Stretching zero-point energy of thietane 1-oxide

Consider the 6 bonds to hydrogen of thietane 1-oxide (SMILES O=S1CCC1), in one puckered conformation, leaving out all other motion: 1 and 2 are C–H (1.099 Å, a = 1.93 Å⁻¹); 3 and 4 are C–H (1.101 Å, a = 1.94 Å⁻¹); 5 is C–H (1.101 Å, a = 1.95 Å⁻¹); 6 is C–H (1.101 Å, a = 1.95 Å⁻¹). With Δrᵢ a bond's extension and aᵢ its Morse parameter, let xᵢ = aᵢΔrᵢ ∈ ℝ, pᵢ = −i∂/∂xᵢ and yᵢ = 1 − exp(−xᵢ). Wilson's kinetic matrix and B3LYP/def2-SVP force constants, rounded and without couplings under 0.4%, give symmetric matrices g and f. In cm⁻¹, H = p·gp + y·fy, with

p·gp = 67.5(p₁² + p₂²) + 68.2(p₃² + p₄²) + 68.9(p₅² + p₆²) − 3.7(p₁p₃ + p₂p₄) − 3.2p₅p₆,
y·fy = 36400(y₁² + y₂²) + 35500(y₃² + y₄²) + 34800(y₅² + y₆²) + 530y₅y₆.

Bound its lowest eigenvalue E. All claims are about this model, not about experiment.

Bounds, including any figure marked "at least", are rounded outwards (lower ones down, upper ones up); within lower bounds, ε and d·η/2 are rounded up, and the bonds' energies down. The percentages below come from the printed numbers.

Uncoupled, each bond would be a Morse oscillator with energy √(gᵢᵢfᵢᵢ) − gᵢᵢ/4, in all 2·1550.6071 + 2·1538.9384 + 1531.2323 + 1531.2323 = 9241.5556. Since |2gᵢⱼpᵢpⱼ| ≤ ε(gᵢᵢpᵢ² + gⱼⱼpⱼ²) for ε = |gᵢⱼ|/√(gᵢᵢgⱼⱼ), and likewise for f, paying for the cross terms leaves the shares (0.972, 0.972, 0.972, 0.972, 0.976, 0.976) of the gᵢᵢ and (1, 1, 1, 1, 0.992, 0.992) of the fᵢᵢ. So E ≥ 2·1528.97 + 2·1517.47 + 1506.82 + 1506.82 = 9106.52, and with one quantum in bond 5 the next level is at least 12019.29.

Completing a square with any vector field F(x) gives p·gp ≥ div F − F·g⁻¹F. Take F = N(y − η) for a matrix N with diagonal d, so that div F = Σdᵢ(1 − yᵢ), and put η = f⁻¹d/2. What remains is a quadratic form, and

E ≥ tr N − d·η/2 whenever f − Nᵀg⁻¹N ⪰ 0.

For N = diag(1546, 1546, 1534.5, 1534.5, 1536.1, 1536.1) that matrix has the pivots 965, 965, 4.33, 4.33, 535, 8.03, and E ≥ 9233.2 − 99.65. The choice N = √(gf) makes the matrix vanish. Its trace is half the sum of the harmonic frequencies 3072.4, 3079.1, 3079.1, 3120.7, 3167.3, 3167.3, which before their rounding is at least 9342.9067. It has d = (1567.34, 1567.34, 1555.84, 1555.84, 1548.27, 1548.27) and η = (0.0215, 0.0215, 0.0219, 0.0219, 0.0221, 0.0221), whose unrounded values give d·η/2 ≤ 102.0190.

From above, take the product of exp(−bᵢ(1 − mᵢ)xᵢ + bᵢyᵢ), with b = (23.22, 23.22, 22.82, 22.82, 22.47, 22.47) and means ⟨y⟩ = m = (0.0215, 0.0215, 0.0219, 0.0219, 0.0221, 0.0221). Its energy is 4569.861 (kinetic) + 4569.999 (variances) + 101.956 (m·fm). Ritz's method multiplies it by polynomials in y. Each distance below is to the best opposite bound, 9240.894793 or 9240.894795, relative to the anharmonic correction 102.0190.

method | bound | distance | time
N diagonal | ≥ 9133.55 | 105% | 30 ms
N on bonds that meet (12 entries) | ≥ 9240.8877 | 0.0070% | 30 ms
N full (36 entries) | ≥ 9240.8877 | 0.0070% | 10 ms
degree 0 (1 function) | ≤ 9241.82 | 0.91% | 30 ms
degree 2 (28 functions) | ≤ 9240.909 | 0.014% | 40 ms
degree 4 (210 functions) | ≤ 9240.894808 | 1.5×10⁻⁵% | 60 ms
degree 6 (924 functions) | ≤ 9240.894795 | 2.0×10⁻⁶% | 80 ms

Temple's inequality, with the variance 0.0009878 at degree 6 and the next level's bound 12019.29, gives E ≥ 9240.894793. That beats the full N. So 9240.894793 ≤ E ≤ 9240.894795 for thietane 1-oxide, and the uncoupled value is too high by at least 0.66.

Forcing some entries of N to zero, and maximizing its trace again, shows what the 5 kinds of pair with the largest |NᵢⱼNⱼᵢ| are worth; the loss is the fall in the lower bound. Couplings are relative to the geometric mean of the diagonal, and the correlation of the y's is the Ritz state's.

pairs | bonds | in g | in f | correlation | loss
(1,3) (2,4) | C–H, C–H | −0.027 | 0 | −0.014 | 83
(5,6) | C–H, C–H | −0.023 | 0.008 | −0.015 | 24
(1,2) | C–H, C–H | 0 | 0 | 0.000 | <0.3
(1,4) (2,3) | C–H, C–H | 0 | 0 | 0.000 | <0.3
(1,5) (2,5) | C–H, C–H | 0 | 0 | 0.000 | <0.3

For other masses, recalculate the full N, and the Ritz value at degree 6 with b and m adapted to the new g. A deuteron on bond 1 makes g₁₁ = 36.37 and 8831.6187 ≤ E ≤ 8831.6265. A deuteron on bond 3 makes g₃₃ = 36.75 and 8834.8001 ≤ E ≤ 8834.8078. A deuteron on bond 5 makes g₅₅ = 37.12 and 8836.7338 ≤ E ≤ 8836.7413. A deuteron on bond 6 makes g₆₆ = 37.12 and 8836.7338 ≤ E ≤ 8836.7413. In this model deuterium therefore prefers bond 1 (C–H), by at least 3.1 cm⁻¹.

Gaps and ratios use the printed bounds unless stated. Intermediate decimals and uncertified values are each rounded from full precision. The final lower bound is from Temple's inequality.